Ground-state bootstrap of a double well coupled to two harmonic modes

On the whole of ℝ³, with ħ = 1, H = ½(p_x² + p_y² + p_z²) + V and
  V = 0.5(x² − 1)² + 3(y − x)² + 0.5(z − x²/4)².
Bound the ground energy E₀ on both sides.

Bounds, including derived ones, are rounded outwards (lower ones down, upper ones up). Widths, growth factors and percentages come from the printed numbers, and keep two significant digits.

Expanded, V = 0.53125x⁴ − 0.25x²z + 2x² − 6xy + 3y² + 0.5z² + 0.5. The ground state is invariant under (x, y) → (−x, −y). The partial derivatives of V are
  V_x = 2.125x³ − 0.5xz + 4x − 6y
  V_y = −6x + 6y
  V_z = −0.25x² + z
Stationarity, ⟨[H, O]⟩ = 0, gives
  O = xp_x: ⟨p_x²⟩ = 2.125⟨x⁴⟩ − 0.5⟨x²z⟩ + 4⟨x²⟩ − 6⟨xy⟩
  O = yp_y: ⟨p_y²⟩ = −6⟨xy⟩ + 6⟨y²⟩
  O = zp_z: ⟨p_z²⟩ = −0.25⟨x²z⟩ + ⟨z²⟩
  O = p_z: −0.25⟨x²⟩ + ⟨z⟩ = 0
  O = xp_y − yp_x: −2.125⟨x³y⟩ + 0.5⟨xyz⟩ − 6⟨x²⟩ + 2⟨xy⟩ + 6⟨y²⟩ = 0
So E₀ = ⟨ε⟩, with ε = 1.59375x⁴ − 0.625x²z + 4x² − 12xy + 6y² + z² + 0.5.

Every state has ⟨O†O⟩ ≥ 0, and the ground state also has ⟨O†[H, O]⟩ ≥ 0, as O cannot lower its energy. For O = ∂_x + W, with a polynomial W, these are ⟨P⟩ ≥ 0 and ⟨N⟩ ≥ 0, where
  P = xV_x + W² − W_x, N = ½V_xx − 2WV_x + 0.5|∇W|², and likewise in the other variables.

From below:
  O = ∂_x + 1.9x − 1.6y: P₁ = 2.125x⁴ − 0.5x²z + 7.61x² − 12.08xy + 2.56y² − 1.9
  O = ∂_y − 1.6x + 1.8y: P₂ = 2.56x² − 11.76xy + 9.24y² − 1.8
  O = ∂_z + z − 0.25x²: P₃ = 0.0625x⁴ − 0.75x²z + 2z² − 1
  ε − 0.5P₁ − 0.5P₂ − 0.5P₃ = 0.5x⁴ − 1.085x² − 0.08xy + 0.1y² + 2.85
This equals 2.23 + Σ vᵀGv, where the positive pivots of G's Gaussian elimination show that it is a sum of squares:
  v = (x², 1), G = [0.5, −0.5525; −0.5525, 0.62], pivots ≈ 0.50, 0.0095
  v = (y, x), G = [0.1, −0.04; −0.04, 0.02], pivots ≈ 0.10, 0.0040
Hence E₀ ≥ 2.23.

Give weight 1 to x and weight 2 to y, z and each momentum. Both conditions, for all O up to a total weight, and stationarity, for products of two such O, form a semidefinite program in the moments. Its least and greatest ⟨H⟩ bound E₀, and its duals are checked exactly. The width between the bounds is relative to the zero-point energy, E₀ − min V ≈ 2.71.

constraints | free moments | lower | upper | width | seconds
⟨V⟩ with position moments only | 7 | 0 | none | — | 0.01
weight 2, without ⟨O†[H, O]⟩ ≥ 0 | 6 | 2.29 | none | — | 0.02
weight 2 (8 operators) | 6 | 2.29 | 2.85 | 0.21 | 0.04
weight 3 (14 operators) | 15 | 2.684 | 2.82 | 0.050 | 0.06
weight 4 (35 operators) | 33 | 2.707864 | 2.70804 | 6.5×10⁻⁵ | 0.3
weight 5 (56 operators) | 71 | 2.70789161 | 2.7078945 | 1.1×10⁻⁶ | 1
weight 6 (112 operators) | 117 | 2.70789252 | 2.70789253 | 3.7×10⁻⁹ | 12

Trial states give E₀ ≤ 3.23 (Hartree product) and E₀ ≤ 2.70789254 (24 oscillator states a variable). The bootstrap's upper bound passes the first at weight 2.

With constraints left out at weight 4, each bound's distance from the opposite end of the best interval, [2.70789252, 2.70789253], grows by the factor in brackets:

restriction | lower | upper
no product of two momenta | 2.7060 (×66) | 2.733 (×170)
no O above weight 2 mixes variables | 2.6982 (×340) | 2.798 (×610)
⟨O†O⟩ only without momenta | 1.86 (×30000) | 2.753 (×310)
no O of weight 4 acts on y | 2.7043 (×130) | 2.742 (×230)
no O of weight 4 acts on z | 2.70736 (×19) | 2.7169 (×61)

The same constraints bound other means. The further columns are uncertified.

mean of | certified at weight 4 | a loose optimum at weight 2, without ⟨O†[H, O]⟩ ≥ 0 | Hartree product state
z | [0.13881, 0.13890] | 0.27 | 0.16
x² | [0.55526, 0.55559] | 1.06 | 0.63
y² | [0.59539, 0.59575] | 1.08 | 0.65
z² | [0.52510, 0.52512] | 0.57 | 0.52
xy | [0.43281, 0.43315] | 0.93 | 0.45
y²z² | [0.32363, 0.32383] | not fixed | 0.34
x²z² | [0.30438, 0.30458] | not fixed | 0.33
x⁴ | [0.72313, 0.72364] | 1.13 | 0.76
p_x² | [1.10532, 1.10562] | 0.94 | 1.39

The covariance of x and y is in [0.43281, 0.43315], so they are correlated. The variance of z is at least 0.505, so the dipole sum rule makes its polarizability at least 4 × 0.505² ≥ 1.020. A Gaussian with variances 0.18, 0.2 and 0.5, centred at (0.67, 0.67, 0.16), gives E₀ ≤ 3.235, above the best upper bound by 19% of the zero-point energy.